A one-dimensional mixture of three Bose gases with contact repulsion

Spinless particles fill an infinite line, with ħ = 1, total density 1 and pair potentials λc δ(x − x′). We bound the ground-state energy per particle, E, at λ = 0.05, 0.2, 1 and 5.

Species | Density | Mass | c with A | c with B | c with C
A (boson) | 0.6 | 1 | 8 | 3 | 0
B (boson) | 0.1 | 1.25 | 3 | 5 | 4
C (boson) | 0.3 | 2 | 0 | 4 | 5

Bounds on E and e(γ) are rounded outwards (lower ones down, upper ones up). Gaps come from the printed numbers.

A Lieb–Liniger gas of density n, inverse mass μ and coupling g has the energy density μn³e(γ)/2, with γ = g/(μn). Here e rises from γ at weak coupling to π²/3, and is enclosed from its integral equation, at the unrounded γ. The lowest state of any symmetry is bosonic, so this is a lower bound for any set of species that share μ and g. Split H into such pieces, where the μ's of those that hold a species add to at most its 1/mass, and the g's of those that hold a pair to at most its λc. The pieces' energies add to a lower bound.

λ | Piece | n | μ | g | γ | e(γ) ≥ | Energy
0.05 | AB | 0.7 | 0.42 | 0.15 | 0.510 | 0.3722 | 0.02681
0.05 | BC | 0.4 | 0.25 | 0.1 | 1.00 | 0.6391 | 0.00511
0.05 | A | 0.6 | 0.58 | 0.25 | 0.718 | 0.4929 | 0.03088
0.05 | C | 0.3 | 0.25 | 0.15 | 2.00 | 1.050 | 0.00354
So E ≥ 0.0663. Unused coupling: BC 0.1.
0.2 | AB | 0.7 | 0.42 | 0.6 | 2.04 | 1.064 | 0.07664
0.2 | BC | 0.4 | 0.29 | 0.4 | 3.45 | 1.463 | 0.01358
0.2 | A | 0.6 | 0.58 | 1 | 2.87 | 1.318 | 0.08256
0.2 | C | 0.3 | 0.21 | 0.6 | 9.52 | 2.275 | 0.00645
So E ≥ 0.1792. Unused coupling: BC 0.4.
1 | AB | 0.7 | 0.5 | 3 | 8.57 | 2.1985 | 0.1885
1 | BC | 0.4 | 0.299 | 2 | 16.7 | 2.6326 | 0.0252
1 | A | 0.6 | 0.5 | 5 | 16.7 | 2.6308 | 0.1421
1 | C | 0.3 | 0.201 | 3 | 49.8 | 3.0409 | 0.0083
So E ≥ 0.364. Unused coupling: BC 2.
5 | AB | 0.7 | 0.8 | 15 | 26.8 | 2.851 | 0.3912
5 | A | 0.6 | 0.2 | 25 | 208 | 3.227 | 0.0697
5 | C | 0.3 | 0.5 | 25 | 167 | 3.212 | 0.0217
So E ≥ 0.482. Unused coupling: BB 10, BC 20.

From above, a group of species shares one Lieb–Liniger wavefunction, with μ averaged over its particles and g over its pairs. Groups that overlap are independent, and add the mean field λc n n′ for each two of their species. Separate domains divide the line; n is then the density inside one, and its energy is weighted by its share.

λ | Group | Domain (share) | n | μ | g | γ | e(γ) ≤ | Energy
0.05 | A | 1 (1) | 0.6 | 1 | 0.4 | 0.667 | 0.4641 | 0.05012
0.05 | BC | 1 (1) | 0.4 | 0.575 | 0.23125 | 1.01 | 0.6419 | 0.01181
Mean field adds 0.00900, so E ≤ 0.0710.
0.2 | A | 1 (1) | 0.6 | 1 | 1.6 | 2.67 | 1.261 | 0.13619
0.2 | BC | 1 (1) | 0.4 | 0.575 | 0.925 | 4.02 | 1.590 | 0.02926
Mean field adds 0.03600, so E ≤ 0.2015.
1 | A | 1 (0.88) | 15/22 | 1 | 8 | 11.7 | 2.4201 | 0.3375
1 | C | 1 (0.88) | 15/44 | 0.5 | 5 | 29.3 | 2.8853 | 0.0251
1 | B | 2 (0.12) | 5/6 | 0.8 | 5 | 7.50 | 2.0967 | 0.0582
So E ≤ 0.421.
5 | A | 1 (0.87) | 20/29 | 1 | 40 | 58.0 | 3.0746 | 0.4387
5 | C | 1 (0.87) | 10/29 | 0.5 | 25 | 145 | 3.2010 | 0.0285
5 | B | 2 (0.13) | 10/13 | 0.8 | 25 | 40.6 | 2.9893 | 0.0708
So E ≤ 0.538.

Method | λ = 0.05 | λ = 0.2 | λ = 1 | λ = 5
E ≥, pieces of one species (0.02 s per λ) | 0.0569 | 0.1506 | 0.291 | 0.357
E ≥, pieces of up to two species (0.05 s) | 0.0663 | 0.1792 | 0.364 | 0.482
E ≥, pieces of up to three species (0.05 s) | 0.0663 | 0.1792 | 0.364 | 0.482
E ≤, all independent | 0.0720 | 0.2107 | 0.592 | 1.858
E ≤, one group | 0.0804 | 0.2569 | 0.720 | 1.165
E ≤, all apart | 0.1264 | 0.3737 | 0.877 | 1.209
E ≤, best grouping | 0.0710 | 0.2015 | 0.421 | 0.538
best gap/upper bound | 6.6% | 11% | 14% | 10%